Ising model on the stuffed honeycomb lattice, with J₁, J₁′, J₂, J₂′ and J₃

The infinite stuffed honeycomb lattice consists of the integer points (x, y), of type A where x − y is divisible by 3 and B elsewhere, with metric R² = x² + xy + y². Each site has a spin σ = ±1, and H = Σ J σᵢσⱼ, counting each pair once, with couplings labelled by symmetry class.

class | R² | example | pairs per site
1 | 1 | (0,0) to (1,0), A–B | 2
1′ | 1 | (1,0) to (0,1), B–B | 1
2 | 3 | (2,0) to (0,1), B–B | 2
2′ | 3 | (0,0) to (1,1), A–A | 1
3 | 4 | (0,0) to (2,0), A–B | 2

Bound the ground-state energy per site, E₀, for (J₁, J₁′, J₂, J₂′, J₃) = (3, −3, 1, 1, −1), (3, −1, 2, −1, −1), (−10, 3, 8, −3, −3), (3, 2, 3, −1, 1) and (−12, 8, 11, −6, −9).

With spatial averages C = ⟨σᵢσⱼ⟩, the energy per site is E = 2J₁C₁ + J₁′C₁′ + 2J₂C₂ + J₂′C₂′ + 2J₃C₃. An inequality that holds in every state of a small cluster can be averaged over all the cluster's symmetry images. That makes it a linear constraint on these moments in any configuration, periodic or not. Below, a, b, c, … are the values on a cluster's sites, in order, and brackets give the classes of their pairs. Each step adds a constraint that the last optimum violates, and minimizes E again. The steps were picked from a wider search, with the final certificate known.

For (3, −3, 1, 1, −1), E = 6C₁ − 3C₁′ + 2C₂ + C₂′ − 2C₃. Term by term, E ≥ −14 at the moments (C₁, C₁′, C₂, C₂′, C₃) = (−1, 1, −1, −1, 1).
On the straight row a (0,0), b (1,0), c (2,0) [ab in class 1; bc in 1′; ac in 3], ⟨(a+b−c)²⟩ = 3 + 2C₁ − 2C₁′ − 2C₃ ≥ 1, as the sum is odd, so L₁ = 1 + C₁ − C₁′ − C₃ ≥ 0. It was −2 at the last optimum; now linear programming gives E ≥ −10 at (−1, 1, −1, −1, −1).
On the triangle a (−1,0), b (0,0), c (0,1) [ab, bc in 1; ac in 2], (a+b+c)² ≥ 1 gives L₂ = 1 + 2C₁ + C₂ ≥ 0. It was −2; now E ≥ −6 at (−1, 1, 1, −1, −1).
On (2,−1), (0,0), (1,1) [all pairs in class 2′], (a+b+c)² ≥ 1 gives L₃ = 1 + 3C₂′ ≥ 0. It was −2; now E ≥ −16/3 at (−1, 1, 1, −1/3, −1).
On (0,0), (1,0), (1,1) [ab, bc in 1; ac in 2′], (a+b+c)² ≥ 1 gives L₄ = 1 + 2C₁ + C₂′ ≥ 0. It was −4/3, but (−1/3, 1, −1/3, −1/3, −1/3) still reaches −16/3.
On (1,0), (2,0), (0,1) [ab, ac in 1′; bc in 2], (b+c−a)² ≥ 1 gives L₅ = 1 − 2C₁′ + C₂ ≥ 0. It was −4/3; now E ≥ −14/3 at (−1/3, 1/3, −1/3, −1/3, 1/3).
The certificate is E + 14/3 = 2L₁ + (3/2)L₂ + (1/6)L₃ + (1/2)L₄ + (1/2)L₅, in which no term is negative. From above, a search of periodic cells suggests σ = −1 only where 4x − y ≡ 0, 1, 2, 3, 5, 10 mod 12 (12-site cell). Per cell 16 of 24, 4 of 12, 16 of 24, 8 of 12 and 8 of 24 pairs are antiparallel, which matches the optimum, so E₀ = −14/3.
Relative to the ordering energy (a uniformly random configuration’s energy minus this one’s), 14/3, the gap went 200%, 114%, 29%, 14%, 14%, 0, and dropping one constraint reopens it to 71% (L₁), 50% (L₂), 7.1% (L₃), 14% (L₄) or 14% (L₅). For general couplings the multipliers are −2J₃ on L₁, (J₁′ + 4J₂ − 2J₃)/2 on L₂, (J₁′ + 4J₂ + 2J₂′ − 2J₁ − 4J₃)/6 on L₃, (2J₁ − J₁′ − 4J₂ + 4J₃)/2 on L₄ and (2J₃ − J₁′)/2 on L₅. Varying J₂ alone, the proof holds for 3/4 ≤ J₂ ≤ 5/4. Below 3/4 the structure is beaten by σ = −1 on type A and σ = +1 on type B, with moments (−1, 1, 1, 1, −1).

For (3, −1, 2, −1, −1), E = 6C₁ − C₁′ + 4C₂ − C₂′ − 2C₃. With L₁ to L₅, E ≥ −7 at (0, 0, −1, 1, 1).
On (2,0), (0,1), (1,2) [all pairs in class 2], (a+b+c)² ≥ 1 gives L₆ = 1 + 3C₂ ≥ 0. It was −2; now E ≥ −6 at (−1/3, −1/3, −1/3, 1, 1).
On (0,0), (2,0), (1,1) [bc in 1; ac in 2′; ab in 3], (b+c−a)² ≥ 1 gives L₇ = 1 + C₁ − C₂′ − C₃ ≥ 0. It was −4/3; now E ≥ −14/3 at (−1/3, 1/3, −1/3, 1/3, 1/3).
The certificate is E + 14/3 = L₁ + 2L₂ + (2/3)L₆ + L₇. Take σ = −1 only where x + y ≡ 0 mod 2 (6-site cell). Per cell 8 of 12, 4 of 6, 8 of 12, 4 of 6 and 0 of 12 pairs are antiparallel, and the moments are (−1/3, −1/3, −1/3, −1/3, 1), so E₀ = −14/3.
Relative to the ordering energy, 14/3, the gap went 50%, 29%, 0, and dropping one constraint reopens it to 14% (L₁), 43% (L₂), 29% (L₆) or 29% (L₇). The simpler choice of σ = −1 on type A and σ = +1 on type B has moments (−1, 1, 1, 1, −1), so the certificate's nonzero term is L₆ = 4, and it lies (2/3)·4 = 8/3 above the lower bound.

For (−10, 3, 8, −3, −3), E = −20C₁ + 3C₁′ + 16C₂ − 3C₂′ − 6C₃. With L₁ to L₇, E ≥ −112/3 at (1, −1, −1/3, 1, 1).
On the sites of L₂, (a−b+c)² ≥ 1 gives L₈ = 1 − 2C₁ + C₂ ≥ 0. It was −4/3; now E ≥ −22 at (1/3, −1, −1/3, 1/3, 1).
On (0,0), (2,0), (0,1) [ac in 1; bc in 2; ab in 3], (b+c−a)² ≥ 1 gives L₉ = 1 − C₁ + C₂ − C₃ ≥ 0. It was −2/3; now E ≥ −20 at (1/3, −1, −1/3, 1, 1/3).
On (0,0), (1,0), (0,1) [ab, ac in 1; bc in 1′], (b+c−a)² ≥ 1 gives L₁₀ = 1 − 2C₁ + C₁′ ≥ 0. It was −2/3; now E ≥ −18 at (1/3, −1/3, −1/3, 1, 1/3).
On a (1,−1), b (0,0), c (1,0), d (2,0), e (0,1) [ab, bc, be in 1; ac, cd, ce in 1′; ad, ae, de in 2; bd in 3], ⟨(a−b+c+d+e)²⟩ = 5 − 6C₁ + 6C₁′ + 6C₂ − 2C₃ ≥ 1, so L₁₁ = 2 − 3C₁ + 3C₁′ + 3C₂ − C₃ ≥ 0. It was −4/3; now E ≥ −50/3 at (1/3, 1/9, −1/3, 1, 1/3).
The certificate is E + 50/3 = (2/3)L₆ + 3L₇ + 9L₈ + 2L₉ + L₁₁. Take σ = −1 only at (0,1), (2,1), with periods (3,0), (0,3) (9-site √3×√3 cell). Per cell 6 of 18, 4 of 9, 12 of 18, 0 of 9 and 6 of 18 pairs are antiparallel, which matches the optimum, so E₀ = −50/3.
Relative to the ordering energy, 50/3, the gap went 124%, 32%, 20%, 8.0%, 0, and dropping one constraint reopens it to 3.2% (L₆), 24% (L₈), 8.0% (L₉) or 8.0% (L₁₁). Dropping just L₇ costs nothing. For general couplings the multipliers are (3J₁ − J₁′ + 6J₂ + 3J₃)/9 on L₆, −J₂′ on L₇, (3J₃ − 3J₁ − J₁′ − 3J₂′)/3 on L₈, (3J₂′ − J₁′ − 6J₃)/3 on L₉ and J₁′/3 on L₁₁. Varying J₁′ alone, the proof holds for 0 ≤ J₁′ ≤ 9. Above 9 the structure is beaten by σ = +1 only at (0,1), (2,1), with periods (2,2), (−2,4) (12-site 2×2 cell), with moments (1/2, 0, 0, 1, 1/2).

For (3, 2, 3, −1, 1), E = 6C₁ + 2C₁′ + 6C₂ − C₂′ + 2C₃. With L₁ to L₁₁, E ≥ −9 at (−1/3, −1, −1/3, 1, −1).
On the sites of L₉, (a+b+c)² ≥ 1 gives L₁₂ = 1 + C₁ + C₂ + C₃ ≥ 0. It was −2/3; now E ≥ −37/5 at (−2/5, −1, −1/5, 1, −2/5).
On the sites of L₁₀, (a+b+c)² ≥ 1 gives L₁₃ = 1 + 2C₁ + C₁′ ≥ 0. It was −4/5; now E ≥ −19/3 at (−1/3, −1/3, −1/3, 1, −1/3).
On the sites of L₁₁, ⟨(a+b+c+d+e)²⟩ = 5 + 6C₁ + 6C₁′ + 6C₂ + 2C₃ ≥ 1, so L₁₄ = 2 + 3C₁ + 3C₁′ + 3C₂ + C₃ ≥ 0. It was −4/3; now E ≥ −49/9 at (−1/3, 1/9, −1/3, 1, −1/3).
The certificate is E + 49/9 = (4/3)L₂ + (4/9)L₆ + (4/3)L₁₂ + (2/3)L₁₄ + (1 − C₂′). Take σ = +1 only at (1,0), (2,0), (0,1), (0,2), with periods (3,0), (0,3) (9-site √3×√3 cell). Per cell 12 of 18, 4 of 9, 12 of 18, 0 of 9 and 12 of 18 pairs are antiparallel, which matches the optimum, so E₀ = −49/9.
Relative to the ordering energy, 49/9, the gap went 65%, 36%, 16%, 0, and dropping one constraint reopens it to 4.1% (L₂), 6.5% (L₆), 16% (L₁₂) or 16% (L₁₄). As C₁′ = 1/9 − (1/3)L₂ − (1/9)L₆ − (1/3)L₁₂ + (1/3)L₁₄, any configuration within ε of E₀ has 1/9 − (1/4)ε ≤ C₁′ ≤ 1/9 + (1/2)ε.

For (−12, 8, 11, −6, −9), E = −24C₁ + 8C₁′ + 22C₂ − 6C₂′ − 18C₃. With L₁ to L₁₄, E ≥ −27 at (1/2, 0, 0, 1, 1/2).
The certificate is E + 27 = 6L₇ + (11/2)L₈ + (39/4)L₉ + (5/4)L₁₀ + (9/4)L₁₁. Take σ = +1 only at (0,1), (2,1), with periods (2,2), (−2,4) (12-site 2×2 cell). Per cell 6 of 24, 6 of 12, 12 of 24, 0 of 12 and 6 of 24 pairs are antiparallel, which matches the optimum, so E₀ = −27.
Relative to the ordering energy, 27, dropping one constraint reopens the gap to 1.2% (L₇), 21% (L₉), 6.2% (L₁₀) or 11% (L₁₁). Dropping just L₈ costs nothing. As C₁ = 1/2 − (1/4)L₈ − (1/8)L₉ − (3/8)L₁₀ + (1/8)L₁₁, any configuration within ε of E₀ has 1/2 − (3/10)ε ≤ C₁ ≤ 1/2 + (1/18)ε.

The searches whose results were kept took 0.6 s.